Building a superpotential for a power-law potential, one function at a time

In the continuum in three dimensions, H = −∇² + V(r) (ħ = 1, mass ½), with V(r) = r^(5/3). Bound the lowest level E with ℓ = 0 and with ℓ = 1 by factorizing H. Errors are relative to the kinetic energy.

Bounds are rounded outwards (lower ones down, upper ones up). Errors come from the printed numbers, unless stated otherwise; those marked "under" are worst cases, rounded up.

For ℓ = 0 and any φ(r), let A = d/dr − 1/r + φ. On reduced radial functions H = A†A + L, where L = V + φ′ + 2φ/r − φ², so E ≥ inf L (Barta), as A†A ≥ 0. If the solution of Au = 0 has a finite norm and energy, it gives the upper bound ⟨L⟩. Maximizing inf L is a convex problem. Of 33 candidate terms, each step adds the one that does best and can be rounded and proved in interval arithmetic, with near ties going to the shorter formula. A few of the others, picked by rank, are compared with it, using unrounded and uncertified optima. The tables give each step's bounds, L at a few radii, and the time to round and prove the lower bound. Errors are measured from the middle of the node count's interval.

1. Alone, r/(25 + r²) leaves an error of 4.6%. Using r e^(−0.04r²) instead would make it 1.1 times as large, and using r^(5/6) instead would make it 1.4 times as large. With φ = 23r/(25 + r²), L = r^(5/3) + 69/(25 + r²) − 575r²/(25 + r²)² ≥ 2.754, tightest at r ≈ 1.6. Here u = r (25 + r²)^(−23/2).
2. Adding r e^(−0.04r²) removes 27% of the error. That gain would be 84% as large with r e^(−5r), 72% with 1/r and 62% with √r. With φ = 73r/(25 + r²) − 1.996r e^(−0.04r²), L = r^(5/3) − 5.988e^(−0.04r²) + 0.15968r²e^(−0.04r²) − 3.984016r²e^(−0.08r²) + 219/(25 + r²) + 291.416r²e^(−0.04r²)/(25 + r²) − 5475r²/(25 + r²)² ≥ 2.77, tightest at r ≈ 0 and 1.6. Here u = r (25 + r²)^(−73/2) exp(−24.95e^(−0.04r²)).
3. Adding r e^(−5r) removes 33% of the error. That gain would be 90% as large with r/(0.04 + r²), 86% with 1/√r and 66% with r e^(−25r²). With φ = 73r/(25 + r²) − 2.014r e^(−0.04r²) + 0.09r e^(−5r), φ′ = −73(5 + r)(r − 5)/(25 + r²)² + 0.08056(2r² − 25)e^(−0.04r²) + 0.09(1 − 5r)e^(−5r) and L ≥ 2.784, tightest at r ≈ 0.39 and 1.4.
4. Adding r/√(25 + r²) removes 42% of the error. That gain would be 83% as large with r e^(−0.25r²). With φ = 47r/(25 + r²) − 1.44r e^(−0.04r²) + 0.2r e^(−5r) + 2.33r/√(25 + r²), φ′ = −47(5 + r)(r − 5)/(25 + r²)² + 0.0576(2r² − 25)e^(−0.04r²) + (0.2 − r)e^(−5r) + 58.25/(25 + r²)^(3/2) and L ≥ 2.796, tightest at r ≈ 1.7.
5. Adding r e^(−0.2r) removes 99.8% of the error. That gain would be 99% as large with r/√(1 + r²). With φ = −9.1r/(25 + r²) − 0.3578r e^(−0.04r²) − 0.01026r e^(−5r) + 6.4492r/√(25 + r²) + 0.380265r e^(−0.2r), φ′ = 9.1(5 + r)(r − 5)/(25 + r²)² + 0.014312(2r² − 25)e^(−0.04r²) + 0.01026(5r − 1)e^(−5r) + 161.23/(25 + r²)^(3/2) + 0.076053(5 − r)e^(−0.2r) and L ≥ 2.812262, tightest at r ≈ 0.74 and 1.6.

A validated node count gives 2.81230076 < E < 2.81230077, with a kinetic energy near 1.28.
step | lower | error | upper | error | L(0.2) | L(0.68) | L(1.2) | L(1.8) | L(3) | time
1 | 2.754 | 4.6% | 2.8160 | 0.29% | 2.787 | 2.826 | 2.780 | 2.771 | 3.793 | 10 ms
2 | 2.77 | 3.3% | 2.81279 | 0.038% | 2.799 | 2.836 | 2.795 | 2.779 | 3.246 | 30 ms
3 | 2.784 | 2.2% | 2.8138 | 0.12% | 2.810 | 2.795 | 2.787 | 2.820 | 3.387 | 50 ms
4 | 2.796 | 1.3% | 2.812395 | 0.0074% | 2.890 | 2.807 | 2.811 | 2.798 | 3.020 | 70 ms
5 | 2.812262 | 0.0030% | 2.812300777 | under 2×10⁻⁶% | 2.812457 | 2.812268 | 2.812288 | 2.812285 | 2.812738 | 0.1 s

Refitting without one term multiplies the final unrounded error by 41 (r/(25 + r²)), 24 (r e^(−0.04r²)), 7.0 (r e^(−5r)), 600 (r/√(25 + r²)) and 400 (r e^(−0.2r)). At step 4 the dual optimum (uncertified), the lowest-energy distribution that these terms can't rule out, puts probabilities 0.4213, 0.5780 and 0.0007 at r ≈ 0.5007, 1.686 and 6.124. Its ⟨r⟩ ≈ 1.19 and ⟨V⟩ ≈ 1.53 compare with the true 1.22 and 1.53.

For ℓ = 1, L = V + φ′ + 4φ/r − φ².

1. Alone, r/√(25 + r²) leaves an error of 3.1%. Using r^(5/6) instead would make it 1.1 times as large, and using r/(25 + r²) instead would make it 1.7 times as large. With φ = 4.45r/√(25 + r²), L = r^(5/3) + 22.25/√(25 + r²) − 19.8025r²/(25 + r²) − 4.45r²/(25 + r²)^(3/2) ≥ 4.45, tightest at r ≈ 0 and 2.2. Here u = r² exp(−4.45√(25 + r²)).
2. Adding e^(−2r) removes 60% of the error. That gain would be 98% as large with r e^(−4r²). With φ = 4.34r/√(25 + r²) + 0.04e^(−2r), L = r^(5/3) + 21.7/√(25 + r²) − 18.8356r²/(25 + r²) − 4.34r²/(25 + r²)^(3/2) + 0.16e^(−2r)/r − 0.08e^(−2r) − 0.3472r e^(−2r)/√(25 + r²) − 0.0016e^(−4r) ≥ 4.489, tightest at r ≈ 1.8. Here u = r² exp(0.02e^(−2r) − 4.34√(25 + r²)).
3. Adding r e^(−0.04r²) removes 55% of the error. That gain would be 87% as large with r/(25 + r²). With φ = 5.5r/√(25 + r²) + 0.1e^(−2r) − 0.239r e^(−0.04r²), φ′ = 137.5/(25 + r²)^(3/2) − 0.2e^(−2r) + 0.00956(2r² − 25)e^(−0.04r²) and L ≥ 4.503, tightest at r ≈ 0.91 and 2.2.

A validated node count gives 4.5145608 < E < 4.5145609, with a kinetic energy near 2.05.
step | lower | error | upper | error | L(0.5) | L(1.1) | L(1.6) | L(2.2) | L(3) | time
1 | 4.45 | 3.1% | 4.51512 | 0.027% | 4.538 | 4.564 | 4.509 | 4.450 | 4.612 | 10 ms
2 | 4.489 | 1.2% | 4.5161 | 0.075% | 4.514 | 4.501 | 4.492 | 4.508 | 4.778 | 40 ms
3 | 4.503 | 0.56% | 4.514637 | 0.0037% | 4.602 | 4.508 | 4.515 | 4.504 | 4.565 | 60 ms

At step 3 the dual optimum (uncertified), the lowest-energy distribution that these terms can't rule out, puts probabilities 0.46 and 0.54 at r ≈ 0.98 and 2.2. Its ⟨r⟩ ≈ 1.64 and ⟨V⟩ ≈ 2.45 compare with the true 1.66 and 2.46.

These factorizations alone put the excitation energy between 1.690 and 1.703.